The second D level of three bosons on a centre of charge 18, by projecting the repulsion

Three identical spinless bosons of unit mass and charge −1 move around a fixed charge Z = 18. In the continuum and in atomic units, H = Σᵢ(pᵢ²/2 − 18/rᵢ) + Σᵢ<ⱼ 1/rᵢⱼ. The sector D has L = 2 and even parity, with multiplets at E₁ ≤ E₂ ≤ …. Enclose E₂.

Bounds and ranges are rounded outwards (lower ends down, upper ends up), with the blocks' levels rounded down. The shares kept and each step's gap come from the printed numbers.

Without repulsion the orbitals lie at −162/n², and D begins with 1s²3d at −342; 1s²4d at −334.125; 1s²5d at −330.48. So E₂ ≥ −334.125. As Z → ∞ the second level becomes 1s²4d. The hydrogenic Slater integrals of 1s²4d, in units of Z, are F⁰ = 5/8 for 1s²; F⁰ = 121973/1953125, G² = 32192/48828125 for 1s4d.

For a projector P on pair functions, Cauchy–Schwarz gives 1/r₁₂ ≥ P(P r₁₂ P)⁻¹P (Bazley). With a single function this replaces ⟨1/r₁₂⟩ by 1/⟨r₁₂⟩. At Z = 18 the three pairs of 1s²4d D are:
pair | number | ⟨1/r₁₂⟩ | ⟨r₁₂⟩ | share kept
1s² S | 1 | F⁰ = 11.25 | 0.1215 | 73%
1s4d D | 2 | F⁰ + G²/5 = 1.126 | 1.170 | 76%
Summed over pairs, that keeps 9.94 of a repulsion of 13.5.

Let P cover all pairs from 1s, 3d–4d, so that a boson outside this set feels no repulsion. Lower all omitted orbitals of each l to the first of them, written for instance ≥5d (Fox). This comparison Hamiltonian splits into blocks. The inner block, with all three in the set, has 13 states, starting at −330.251 and −324.044. The others have infinitely degenerate levels. Here are the lowest few, one for each symmetry of the core, which is named by its largest component:
1s² S + ≥5d: −315.772 − 162/25 ≥ −322.252
1s + ≥2p, ≥2p: −162.000 − 162/4 − 162/4 ≥ −243.000
No such block undercuts −324.044, so E₂ ≥ −324.044.

Next we add hydrogenic shells or compact orbitals r^(l+j) exp(−36r), j = 0, 1, …, whose one-boson levels are also replaced by lower bounds. Compact (1,1) means one s and one p in all. At each step E₂ lies above the lesser of the two block columns, and below full CI in the same orbitals, all verified in interval arithmetic. Gaps are relative to 13.244, the best CI energy's rise above −334.125, and times leave out the integrals and the other moves.
step | added | states | inner block's second level | lowest other block | CI | gap | seconds | other moves tried, and their gaps
1 | 1s, 3d–4d | 13 | −324.044 | S + ≥5d at −322.252 | −320.465 | 27% | 0.05 | –
2 | compact (1,1) | 26 | −321.997 | S + ≥5d at −320.204 | −320.532 | 11% | 0.02 | 5d: 25%
3 | compact (2,2,1) | 92 | −321.565 | S + ≥5d at −319.777 | −320.599 | 7.3% | 0.02 | 5d: 8.9%
4 | 5d | 151 | −321.481 | S + ≥6d at −317.797 | −320.801 | 5.1% | 0.03 | compact (3,3,2,1): 6.1%; 4f: 7.3%
5 | compact (3,3,2,1) | 400 | −321.343 | S + ≥6d at −317.675 | −320.822 | 3.9% | 0.2 | 6d: 4.7%; 4f: 5.1%
6 | compact (5,4,3,2) | 940 | −321.261 | S + ≥6d at −317.616 | −320.831 | 3.2% | 0.08 | 6d: 3.5%; 4f: 3.9%
7 | compact (7,6,5,4,3) | 4003 | −321.147 | S + ≥6d at −317.552 | −320.846 | 2.3% | 0.3 | 6d: 2.8%; 4f: 3.2%
8 | 6d | 4597 | −321.123 | S + ≥7d at −316.359 | −320.868 | 1.9% | 0.3 | 4f: 2.3%
9 | 7d | 5254 | −321.111 | S + ≥8d at −315.584 | −320.877 | 1.8% | 0.3 | 4f: 1.9%
10 | 8d | 5979 | −321.105 | S + ≥9d at −315.052 | −320.881 | 1.7% | 0.3 | 4f: 1.8%
Thus −321.105 ≤ E₂ ≤ −320.881, from step 10.

These diagnostics are uncertified, and use unrounded values. The last CI state's repulsion of 13.0 comes mainly from the pair symmetries below. The fourth column is the share that the projection misses in each step's own CI state. The last is how far the second inner level, whichever state that then is, falls if this symmetry's repulsion is dropped.
symmetry | pairs | repulsion | missed at steps 1–10 | fall
S | 1.00 | 10.9 | 27%, 6.6%, 3.3%, 3.3%, 2.4%, 1.9%, 1.3%, 1.3%, 1.3%, 1.3% | 10.9
D | 2.00 | 2.03 | 22%, 22%, 20%, 10%, 7.8%, 5.7%, 2.5%, 1.8%, 1.5%, 1.4% | 2.07
In all 0.17 is missed, 84% of it in S pairs, against a last gap of 0.224. Traces aside, the CI state (in brackets, the inner block's) has 2.000 (2.000) s and 1.000 (1.000) d bosons, and in unscreened orbitals it includes 92.4% (93.8%) 1s²4d, 5.1% (3.8%) 1s²5d, 1.6% (1.3%) 1s²3d and 0.51% (0.32%) 1s²6d.

The D continuum starts at the lowest S level of two bosons, which a separate calculation puts in [−312.91, −312.90]. So E₂ is bound by 7.97 to 8.21. Step 10's other eigenvalues put E₁ in [−327.327, −327.111]. With the inner block's next level in place of its second, the lower bound on E₃ first clears −320.881 at step 2, with −320.204, and reaches −318.228 at step 10, which proves E₃ − E₂ ≥ 2.653.

Beyond first order, Δ = E₂ + (33/32)Z² − 0.75016Z lies in [−0.483, −0.258]. Projection and CI at other charges give:
Z = 6 (1s, 3d–7d + 25 compact): E₂ in [−32.951, −32.903], Δ in [−0.327, −0.278]
Z = 10 (1s, 3d–8d + 25 compact): E₂ in [−96.001, −95.894], Δ in [−0.378, −0.270]